Moment hierarchy for the transverse-field Ising ferromagnet on a four-coordinated hexagonal net, J = (−0.5, −1), h = 2

Spins 1/2 with Pauli matrices X, Y, Z sit on an infinite four-coordinated hexagonal net. Its 3D cell has six sites (A1 to A6), and A4(0,0,1) is A4 shifted by (0,0,1) cells. Each cell's twelve bonds form two symmetry classes:
class 1, J₁ = −0.5: A1–A5, A1–A6, A2–A3, A2–A4, A3–A4(0,0,1), A5–A6(0,0,−1) (making chains)
class 2, J₂ = −1: A1–A2, A1–A4(0,−1,1), A2–A6(−1,0,−1), A3–A5, A3–A6(0,1,0), A4–A5(−1,0,0) (making chains)
H = Σ J ZᵢZⱼ − h Σ Xᵢ counts each bond once, with h = 2. Bound the ground-state energy per site, e.

Bounds and proved ranges are rounded outwards (lower ends down, upper ends up). Gaps and percentages come from the printed numbers.

Let z₁, z₂ be the means of ⟨ZZ⟩ over each class and x that of ⟨X⟩ over the sites. Then e = −0.5 z₁ − z₂ − 2x. A site's X term anticommutes with its half of its bonds, of norm 1.5. Their squares add, so e ≥ −√(2² + 1.5²) ≥ −2.5000.

Any state bounds e from above. These repeat a unit along the given cell vectors, perhaps with commuting or disjoint gates on top, so that interval arithmetic can evaluate them on the infinite lattice.
optimized unit | repeated by | e ≤
six unentangled spins | (1,0,0) (0,1,0) (0,0,1) | −2.1666
six spins with 12 commuting gates exp(−iθSᶻSᶻ), one a bond, in local axes | (1,0,0) (0,1,0) (0,0,1) | −2.1965
two 12-site clusters | (1,2,−2) (1,0,0) (0,1,1) | −2.1890
two 12-site clusters joined by four 4-site and two 2-site gates | (1,2,0) (1,1,−2) (1,0,0) | −2.1946

The matrix ⟨P†Q⟩ over any list of operators is positive semidefinite in every state. A ground state averaged over symmetries keeps its energy, so entries can be equated under translations and 12 point operations, and many vanish or coincide by spin symmetries and time reversal. Optimizing over the remaining entries, or moments, is a semidefinite program, whose dual certificate is verified in interval arithmetic. The list is centred on A1, with 1 included, and reach is the sum of an operator's sites' distances from the centre, in bonds. For example, with A1, A5, A2, A6 as sites 0 to 3, the matrix's real part includes
P \ Q | Z₀ | Z₁ | Z₂ | Z₃ | iY₀
Z₀ | 1 | z₁ | z₂ | z₁ | x
Z₁ | z₁ | 1 | ⟨Z₁Z₂⟩ | ⟨Z₁Z₃⟩ | 0
Z₂ | z₂ | ⟨Z₁Z₂⟩ | 1 | ⟨Z₂Z₃⟩ | 0
Z₃ | z₁ | ⟨Z₁Z₃⟩ | ⟨Z₂Z₃⟩ | 1 | 0
iY₀ | x | 0 | 0 | 0 | 1

rung | operators added (how many) | moments | e ≥ | relative gap to −2.1965 | uncertified z₁, z₂, x | seconds
1 | X, Y, Z to reach 1 (15); H's own bond strings to reach 1 (4) | 25 | −2.3049 | 4.9% | 0.50, 0.54, 0.76 | <0.1
2 | X, Y, Z to reach 2 (45); H's own bond strings to reach 3 (16) | 183 | −2.2478 | 2.3% | 0.48, 0.53, 0.74 | <0.1
3 | other Pauli strings on bonds to reach 1 (32) | 321 | −2.2291 | 1.5% | 0.45, 0.49, 0.76 | 0.1
4 | products of spins two steps apart to reach 2 (144) | 1196 | −2.2216 | 1.1% | 0.43, 0.48, 0.76 | 1
5 | three-spin products to reach 2 (162) | 1353 | −2.2195 | 1.0% | 0.42, 0.47, 0.77 | 2
6 | H's own bond strings to reach 5 (44) | 2610 | −2.2193 | 1.0% | 0.42, 0.47, 0.77 | 7
Three-spin products live on connected triples.

Starting from rung 5's −2.2195, each group of operators is either dropped or extended by one shell:
operators | e ≥ if dropped | next reach (how many) | moments | e ≥ if extended
X, Y, Z | −2.2197 | not run | – | –
H's own bond strings | −2.2203 | 5 (44) | 2610 | −2.2193
other Pauli strings on bonds | −2.2199 | not run | – | –
products of spins two steps apart | −2.2231 | not run | – | –
three-spin products | −2.2216 | not run | – | –
Dropping products of spins two steps apart costs most, 0.0036 or 16% of that rung's gap. Adding other Pauli strings on bonds gained 0.0187 at first, but only 0.0004 of that is lost by dropping them now.

Rung 6 raises the −2.5000 found by hand to −2.2193, with a separate certificate that isn't printed. So −2.2193 ≤ e ≤ −2.1965, which is 0.0299 to 0.0527 below the unentangled state's −2.1666. Quantum Monte Carlo on 1296 sites at temperature 1/10 gives an uncertified −2.2010 ± 0.0007, 80% of the way from the lower bound to the upper. Minimizing and maximizing a mean under rung 5 and e ≤ −2.1965 bounds it too.
symmetry-averaged mean | rung 6, uncertified | best trial state | proved range
z₁ | 0.419 | 0.469 | 0.197 to 0.617
z₂ | 0.473 | 0.506 | 0.289 to 0.641
x | 0.768 | 0.728 | 0.626 to 0.897
ZZ on A1–A3 (2 steps) | 0.398 | not run | 0.153 to 0.610
ZZ on A1–A5(0,0,1) (2 steps) | 0.385 | not run | 0.071 to 0.608
ZZ on A1–A2(1,0,0) (3 steps) | 0.391 | not run | 0.049 to 0.617
ZZ on A1–A1(0,0,1) (3 steps) | 0.411 | not run | not run
ZZ on A1–A2(0,0,1) (4 steps) | 0.412 | not run | not run

At other values of h, rung 5 and a state with commuting gates, its repeating unit and angles chosen afresh for each row, give these bounds, beside the rung's uncertified means:
h | e ≥ | e ≤ | relative gap | z₁ | z₂ | x | ZZ on A1–A3
0.5 | −1.5419 | −1.5417 | 0.013% | 0.97 | 0.97 | 0.17 | 0.97
1 | −1.6694 | −1.6685 | 0.054% | 0.88 | 0.88 | 0.34 | 0.88
1.5 | −1.8908 | −1.8843 | 0.34% | 0.70 | 0.72 | 0.55 | 0.70
2.5 | −2.6452 | −2.6185 | 1.0% | 0.19 | 0.27 | 0.91 | 0.16
3 | −3.1129 | −3.1002 | 0.41% | 0.12 | 0.19 | 0.95 | 0.08
4 | −4.0809 | −4.0764 | 0.11% | 0.07 | 0.13 | 0.98 | 0.03